The spectral gap from a supersymmetric partner

(a) On the line let W = 3x³/2 + x − 1 and H₋ = −d²/dx² + W² − W′. Bound the gap Δ above its ground state.
(b) As in (a), with W = 3x³/2 + x − 3/2.
(c) As in (a), with W = 3x³/2 + x − 3.

Bounds are rounded outwards (lower ones down, upper ones up). Percentages come from the rounded numbers as printed.

(a) With Q = d/dx + W, H₋ = Q†Q annihilates the normalizable exp(−∫W). QQ† has the same spectrum without that zero, so Δ is the lowest level of H = QQ† = −d²/dx² + V, with V = W² + W′. Here V = 9x⁶/4 + 3x⁴ − 3x³ + 11x²/2 − 2x + 2.

As H = H₋ + 2W′ and
  2W′ − 2 = 9x² ≥ 0
the Bakry–Émery bound is Δ ≥ 2.

For real w(x), integrating ‖ψ′ + wψ‖² by parts gives H = A†A + U, with A = d/dx + w and U = V + w′ − w². As A†A ≥ 0, Δ ≥ inf U, and a number lies under U if the difference can be written with no negative term.

With w = ax, U = 9x⁶/4 + 3x⁴ − 3x³ + (11/2 − a²)x² − 2x + a + 2, and inf U is largest near a = 1.84. For w = 2x,
  w′ = 2 and w² = 4x²
  U = 9x⁶/4 + 3x⁴ − 3x³ + 3x²/2 − 2x + 4
  U − 250/81 = 9x⁶/4 + 3x⁴ − 3x³ + 3x²/2 − 2x + 74/81 = (x − 2/3)²[(9/4)x²(x + 2/3)² + 5(x + 11/30)² + 1/20] + 3(x − 4/9)² ≥ 0
so Δ ≥ 250/81 > 3.086.

With w = bx + a, U = 9x⁶/4 + 3x⁴ − 3x³ + (11/2 − b²)x² − (2ab + 2)x − a² + b + 2, and inf U is largest near a = −0.505 and b = 2.52. For w = 31x/12 − 1/2,
  w′ = 31/12 and w² = 961x²/144 − 31x/12 + 1/4
  U = 9x⁶/4 + 3x⁴ − 3x³ − 169x²/144 + 7x/12 + 13/3
  U − 49/12 = (x + 1/3)²[(x − 2/3)²[(9/4)(x + 1/3)² + 5/2] + 2(x − 7/12)²] + (1/18)(x − 5/6)² + x²/144 ≥ 0
so Δ ≥ 49/12 > 4.083.

No orthogonality is needed for an upper bound on the partner. Take ψ = φ = e^(−5(x − 1/6)²/3), so that ψ′/φ = 5/9 − 10x/3. Averaging over the normalized φ², x is Gaussian with mean 1/6 and variance 3/20, so ⟨x⟩ = 1/6, ⟨x²⟩ = 8/45, ⟨x³⟩ = 43/540, ⟨x⁴⟩ = 1511/16200 and ⟨x⁶⟩ = 5869/72900. Then
  kinetic = ⟨100x²/9 − 100x/27 + 25/81⟩ = 160/81 − 50/81 + 25/81 = 5/3
  potential = ⟨9x⁶/4 + 3x⁴ − 3x³ + 11x²/2 − 2x + 2⟩ = 5869/32400 + 1511/5400 − 43/180 + 44/45 − 1/3 + 2 = 3715/1296
and Δ ≤ 5/3 + 3715/1296 = 5875/1296 < 4.534.

So 4.083 ≤ Δ ≤ 4.534, a gap of 10% of Δ itself. Numerically (uncertified) Δ ≈ 4.4995. On the same scale the lower bounds 2.000, 3.086 and 4.083 miss it by 56%, 31% and 9.3%, and the upper by 0.77%.

(b) Here V = 9x⁶/4 + 3x⁴ − 9x³/2 + 11x²/2 − 3x + 13/4.

As H = H₋ + 2W′ and
  2W′ − 2 = 9x² ≥ 0
the Bakry–Émery bound is Δ ≥ 2.

With w = ax, U = 9x⁶/4 + 3x⁴ − 9x³/2 + (11/2 − a²)x² − 3x + a + 13/4, and inf U is largest near a = 1.40. For w = x,
  w′ = 1 and w² = x²
  U = 9x⁶/4 + 3x⁴ − 9x³/2 + 9x²/2 − 3x + 17/4
  U − 7/2 = 9x⁶/4 + 3x⁴ − 9x³/2 + 9x²/2 − 3x + 3/4 = 3(x − 1/2)² + x²(x − 1/2)²[(9/4)(x + 1/2)² + 31/8] + (1/4)x²(x − 5/4)² ≥ 0
so Δ ≥ 7/2 = 3.5.

With w = bx + a, U = 9x⁶/4 + 3x⁴ − 9x³/2 + (11/2 − b²)x² − (2ab + 3)x − a² + b + 13/4, and inf U is largest near a = −0.792 and b = 2.41. For w = 9x/4 − 3/4,
  w′ = 9/4 and w² = 81x²/16 − 27x/8 + 9/16
  U = 9x⁶/4 + 3x⁴ − 9x³/2 + 7x²/16 + 3x/8 + 79/16
  U − 388/81 = (x + 1/6)²[(x − 2/3)²[(9/4)(x + 1/2)² + 19/8] + (9/4)(x − 7/12)²] + (1/8)(x − 31/48)² + 695/18432 ≥ 0
so Δ ≥ 388/81 > 4.790.

Take ψ = φ = e^(−3(x − 1/4)²/2), so that ψ′/φ = 3/4 − 3x. Averaging over the normalized φ², x is Gaussian with mean 1/4 and variance 1/6, so ⟨x⟩ = 1/4, ⟨x²⟩ = 11/48, ⟨x³⟩ = 9/64, ⟨x⁴⟩ = 115/768 and ⟨x⁶⟩ = 5809/36864. Then
  kinetic = ⟨9x² − 9x/2 + 9/16⟩ = 33/16 − 9/8 + 9/16 = 3/2
  potential = ⟨9x⁶/4 + 3x⁴ − 9x³/2 + 11x²/2 − 3x + 13/4⟩ = 5809/16384 + 115/256 − 81/128 + 121/96 − 3/4 + 13/4 = 193235/49152
and Δ ≤ 3/2 + 193235/49152 < 5.432.

So 4.790 ≤ Δ ≤ 5.432, a gap of 12% of Δ itself. Numerically (uncertified) Δ ≈ 5.3691. On the same scale the lower bounds 2.000, 3.500 and 4.790 miss it by 63%, 35% and 11%, and the upper by 1.2%.

(c) Here V = 9x⁶/4 + 3x⁴ − 9x³ + 11x²/2 − 6x + 10.

As H = H₋ + 2W′ and
  2W′ − 2 = 9x² ≥ 0
the Bakry–Émery bound is Δ ≥ 2.

With w = ax³, U = (9/4 − a²)x⁶ + 3x⁴ − 9x³ + (3a + 11/2)x² − 6x + 10, and inf U is largest near a = 1.42. For w = 3x³/2,
  w′ = 9x²/2 and w² = 9x⁶/4
  U = 3x⁴ − 9x³ + 10x² − 6x + 10
  U − 47/6 = 3x⁴ − 9x³ + 10x² − 6x + 13/6 = 3(x² − 3x/2 + 1/3)² + (5/4)(x − 6/5)² + 1/30 ≥ 0
so Δ ≥ 47/6 > 7.83.

With w = bx² + a, U = 9x⁶/4 + (3 − b²)x⁴ − 9x³ + (11/2 − 2ab)x² + (2b − 6)x + 10 − a², and inf U is largest near a = −1.04 and b = 2.04. For w = 23x²/12 − 1,
  w′ = 23x/6 and w² = 529x⁴/144 − 23x²/6 + 1
  U = 9x⁶/4 − 97x⁴/144 − 9x³ + 28x²/3 − 13x/6 + 9
  U − 26/3 = (x − 1)²[(9/4)x²(x + 1)² + (551/144)(x − 97/551)² + 5489/39672] + (11/36)(x − 1/2)² ≥ 0
so Δ ≥ 26/3 > 8.66.

Take ψ = φ = e^(−7(x − 1/2)²/4), so that ψ′/φ = 7/4 − 7x/2. Averaging over the normalized φ², x is Gaussian with mean 1/2 and variance 1/7, so ⟨x⟩ = 1/2, ⟨x²⟩ = 11/28, ⟨x³⟩ = 19/56, ⟨x⁴⟩ = 265/784 and ⟨x⁶⟩ = 9283/21952. Then
  kinetic = ⟨49x²/4 − 49x/4 + 49/16⟩ = 77/16 − 49/8 + 49/16 = 7/4
  potential = ⟨9x⁶/4 + 3x⁴ − 9x³ + 11x²/2 − 6x + 10⟩ = 83547/87808 + 795/784 − 171/56 + 121/56 − 3 + 10 = 708843/87808
and Δ ≤ 7/4 + 708843/87808 < 9.83.

So 8.66 ≤ Δ ≤ 9.83, a gap of 12% of Δ itself. Numerically (uncertified) Δ ≈ 9.513. On the same scale the lower bounds 2.00, 7.83 and 8.66 miss it by 79%, 18% and 9.0%, and the upper by 3.3%.